Casimir bounds for a Heisenberg magnet on a tree of nine sites

Site i has spin sᵢ and spin vector Sᵢ (ħ = 1). Enclose the lowest eigenvalue E₀ of
  (a) H = S₁·S₂ + S₂·S₃ + S₃·S₄ + S₄·S₅ + S₅·S₆ + S₆·S₇ + S₇·S₈ + S₇·S₉, with spin 5/2 on sites 1, 3, 5, 7, 8 and 9; 1/2 on sites 2, 4 and 6
  (b) H = 2S₁·S₂ + 3S₂·S₃ + 2S₃·S₄ + S₄·S₅ + S₅·S₆ + S₆·S₇ + 3S₇·S₈ + 3S₇·S₉, with all spins 1
  (c) H = 3S₁·S₂ + S₂·S₃ + 3S₃·S₄ + 3S₄·S₅ + 2S₅·S₆ + 3S₆·S₇ + S₇·S₈ + 2S₇·S₉, with all spins 1
  (d) H = −S₁·S₂ + 2S₂·S₃ + S₃·S₄ − S₄·S₅ + 2S₅·S₆ − S₆·S₇ − S₇·S₈ − S₇·S₉, with all spins 1/2

Bounds are rounded outwards (lower ones down, upper ones up). Percentages come from the rounded numbers as printed.

(a) Giving each term its own lowest eigenvalue, E₀ ≥ −28. Larger blocks can do better, and the addition of angular momenta solves some of them.

If the spins of two groups of sites add up to p ≥ q, the scalar product of their spin vectors is at least −q(p + 1). Allowing stars (a site with some of its neighbours), write H as the sum of the left sides in
  S₅·S₆ ≥ −(1/2)·(7/2) = −7/4
  S₂·(S₁ + S₃) ≥ −(1/2)·6 = −3
  S₄·(S₃ + S₅) ≥ −3
  S₇·(S₆ + S₈ + S₉) ≥ −(5/2)·(13/2) = −65/4
So E₀ ≥ −24.

For an upper bound, take the state with
  S₂ + S₄ (spin 1) and S₁ + S₃ + S₅ (spin 15/2) coupled to spin 13/2 down, with scalar product −17/2 and ⟨S₁ᶻ⟩ = ⟨S₃ᶻ⟩ = ⟨S₅ᶻ⟩ = −221/90, ⟨S₂ᶻ⟩ = ⟨S₄ᶻ⟩ = 13/30
  S₆ + S₈ + S₉ (spin 11/2) and S₇ coupled to spin 3 up, with scalar product −65/4 and ⟨S₆ᶻ⟩ = 39/88, ⟨S₇ᶻ⟩ = −15/8, ⟨S₈ᶻ⟩ = ⟨S₉ᶻ⟩ = 195/88
In a group of sites at its largest spin p, Sᵢ acts as sᵢ/p times the group's spin, and an inner bond gives sᵢsⱼ. The moments follow from a rule: if spins p and q are coupled to total spin S with Sᶻ = S, the first has the mean z component [S(S+1) + p(p+1) − q(q+1)]/(2S + 2). A bond between separate factors of the state gives ⟨Sᵢᶻ⟩⟨Sⱼᶻ⟩. This gives ⟨H⟩ = −17/12 − 17/12 − 17/12 − 17/12 + (−221/90)·(39/88) − 65/44 − 325/44 − 325/44 ≤ −23.0049.

Hence −24 ≤ E₀ ≤ −23.0049, a gap of 4.3% of the trial energy's depth below the spectrum's mean (at 0).

(b) Term by term, E₀ ≥ −32.

Allowing stars, write H as the sum of the left sides in
  S₁·S₂ ≥ −1·2 = −2
  S₂·(S₁ + S₃) ≥ −1·3 = −3
  2S₃·(S₂ + S₄) ≥ −2·1·3 = −6
  S₅·(S₄ + S₆) ≥ −3
  2S₇·(S₈ + S₉) ≥ −6
  S₇·(S₆ + S₈ + S₉) ≥ −1·4 = −4
The shared terms add up: 1 + 1 = 2 for S₁·S₂; 1 + 2 = 3 for S₂·S₃; 2 + 1 = 3 for S₇·S₈, S₇·S₉. So E₀ ≥ −24.

For an upper bound, take the state with
  S₁ + S₃ (spin 2) and S₂ + S₄ (spin 2) coupled to spin 0, with scalar product −6
  S₈ + S₉ (spin 2) and S₇ coupled to spin 1 up, with scalar product −3 and ⟨S₇ᶻ⟩ = −1/2, ⟨S₈ᶻ⟩ = ⟨S₉ᶻ⟩ = 3/4
  the singlet S₅·S₆ = −2
This gives ⟨H⟩ = 2·(−3/2) + 3·(−3/2) + 2·(−3/2) − 2 + 3·(−3/2) + 3·(−3/2) = −43/2 = −21.5.

Hence −24 ≤ E₀ ≤ −21.5, a gap of 12% of the trial energy's depth below the spectrum's mean (at 0). Numerically (uncertified) E₀ ≈ −22.6487, so the lower bound has 54% of the slack.

(c) Term by term, E₀ ≥ −36.

Allowing stars, write H as the sum of the left sides in
  3S₁·S₂ ≥ −3·1·2 = −6
  S₃·(S₂ + S₄) ≥ −3
  2S₄·(S₃ + S₅) ≥ −6
  S₅·(S₄ + S₆) ≥ −3
  S₆·(S₅ + S₇) ≥ −3
  S₇·(S₆ + S₉) ≥ −3
  S₇·(S₆ + S₈ + S₉) ≥ −4
Here 1 + 2 = 3 for S₃·S₄; 2 + 1 = 3 for S₄·S₅; 1 + 1 = 2 for S₅·S₆, S₇·S₉; 1 + 1 + 1 = 3 for S₆·S₇. So E₀ ≥ −28.

For an upper bound, take the state with
  S₄ and S₃ + S₅ (spin 2) coupled to spin 1 down, with scalar product −3 and ⟨S₃ᶻ⟩ = ⟨S₅ᶻ⟩ = −3/4, ⟨S₄ᶻ⟩ = 1/2
  S₆ + S₈ + S₉ (spin 3) and S₇ coupled to spin 2 up, with scalar product −4 and ⟨S₆ᶻ⟩ = ⟨S₈ᶻ⟩ = ⟨S₉ᶻ⟩ = 8/9, ⟨S₇ᶻ⟩ = −2/3
  the singlet S₁·S₂ = −2
This gives ⟨H⟩ = 3·(−2) + 3·(−3/2) + 3·(−3/2) + 2·(−3/4)·(8/9) + 3·(−4/3) − 4/3 + 2·(−4/3) = −73/3 ≤ −24.3333.

Hence −28 ≤ E₀ ≤ −24.3333, a gap of 15% of the trial energy's depth below the spectrum's mean (at 0). Numerically E₀ ≈ −25.9729, so the lower bound has 55% of the slack.

(d) Term by term, E₀ ≥ −5.

Allowing stars, write H as the sum of the left sides in
  −S₁·S₂ ≥ −1/4
  −S₄·S₅ ≥ −1/4
  −S₆·S₇ ≥ −1/4
  −S₇·S₈ ≥ −1/4
  −S₇·S₉ ≥ −1/4
  S₂·S₃ ≥ −(1/2)·(3/2) = −3/4
  2S₅·S₆ ≥ −2·(1/2)·(3/2) = −3/2
  S₃·(S₂ + S₄) ≥ −(1/2)·2 = −1
Here 1 + 1 = 2 for S₂·S₃. So E₀ ≥ −9/2 = −4.5.

For an upper bound, take the state with
  S₃ and S₂ + S₄ (spin 1) coupled to spin 1/2 up, with scalar product −1 and ⟨S₂ᶻ⟩ = ⟨S₄ᶻ⟩ = 1/3, ⟨S₃ᶻ⟩ = −1/6
  the singlet S₅·S₆ = −3/4
  S₁ᶻ = S₇ᶻ = S₈ᶻ = S₉ᶻ = 1/2
This gives ⟨H⟩ = −(1/2)·(1/3) + 2·(−1/2) − 1/2 + 2·(−3/4) − (1/2)·(1/2) − (1/2)·(1/2) = −11/3 ≤ −3.6666.

Hence −4.5 ≤ E₀ ≤ −3.6666, a gap of 23% of the trial energy's depth below the spectrum's mean (at 0). Numerically E₀ ≈ −3.9260, so the lower bound has 69% of the slack.